Proving the ground-state spin of ions of spin 1/2 and 3/2 joined by a ligand at 90° as the hopping varies

The cluster has six orbitals and eight electrons, with model parameters in eV:
- ion A: orbital d₁ at ε = −2; U = 5
- ligand L: orbitals x and y at ε = −6; U = 4, J = 1.2
- ion B: orbitals d₁, d₂ and d₃ at ε = −8.8; U = 5, J = 0.8
Each atom has Σ εᵢnᵢ + U Σ nᵢ↑nᵢ↓, plus Kanamori's (U − 5J/2)nᵢnⱼ − 2J Sᵢ·Sⱼ + J(c†ᵢ↑c†ᵢ↓cⱼ↓cⱼ↑ + h.c.) for each pair of its orbitals. The hopping −t Σσ (c†ᵢσ cⱼσ + h.c.) has t = 1.06 for A(d₁)–L(x), A(d₁)–L(y) and B(d₁)–L(y); t = −1.06 for B(d₁)–L(x); t = −0.1 for A(d₁)–B(d₁).

Let H(λ) be this Hamiltonian with every hopping multiplied by λ. E(S) is the finite model's lowest energy with eight electrons and total spin S. Which spin is lowest at each point of 1.6 ≤ λ ≤ 2.4?

Lower bounds are rounded down, intervals where the spin is proved are rounded inwards, and those that contain a crossing outwards. Percentages come from the printed intervals.

Values on a grid prove nothing in between, but each E is a minimum of functions linear in λ, and so is concave. It therefore lies above the chord through any two lower bounds, between their points, and below the straight line ⟨H(λ)⟩ of any one trial state, whose slope is that state's hopping energy per unit λ. The lower bounds below come from verified Cholesky factorizations (the numbers of multiplets are 105 for S = 0 and 15 for S = 2; 0.1 s in all), and the lines from the lowest state at each point, rounded upwards.

λ | E(0) ≥ | line above E(0) | E(2) ≥ | line above E(2) | other spins ≥
1.6 | −34.5217 | −28.5411 − 3.7377λ | −35.2384 | −31.203 − 2.522λ | −35.1871
2 | −36.0531 | −28.2364 − 3.9083λ | −36.2779 | −30.9503 − 2.6637λ | −36.2057
2.2 | −36.8414 | −28.1015 − 3.9726λ | −36.8158 | −30.8471 − 2.7129λ | −36.8223
2.4 | −37.6415 | −27.9766 − 4.027λ | −37.3625 | −30.7564 − 2.7524λ | −37.6243

The lines above E(2) from λ = 1.6 and 2 meet at λ ≈ 1.78335, at a height of −35.7006. The nearest rival chord, under the other spins, is at −35.6540 there and clears both ends too, so S = 2 on that whole interval. Between λ = 2 and 2.2, the chord under the other spins minus the line −30.9503 − 2.6637λ above E(2) goes from 0.0720 to −0.01186, which gives S = 2 from 2 up to 2.171. Between λ = 2.2 and 2, the chord under E(2) minus the line −28.1015 − 3.9726λ above E(0) goes from 0.02542 to −0.2312, which gives S = 0 from 2.2 down to 2.1802. The points were chosen one at a time, each near the middle of a long stretch that was still open. Using every interval's chords and the lines from its two ends, they decide this much:

point added | proved | share of the range left open
1.6 and 2.4 | S = 2 on (1.6, 1.697); S = 0 on (2.383, 2.4) | 86%
2 | S = 2 on (1.6, 2.081); S = 0 on (2.365, 2.4) | 36%
2.2 | S = 2 on (1.6, 2.1789); S = 0 on (2.1802, 2.4) | 0.16%

The quintet and the singlet cross somewhere in 2.1789 ≤ λ ≤ 2.1802. At λ = 2.2 their lines' slopes are −2.7129 and −3.9726, so raising λ favours the singlet.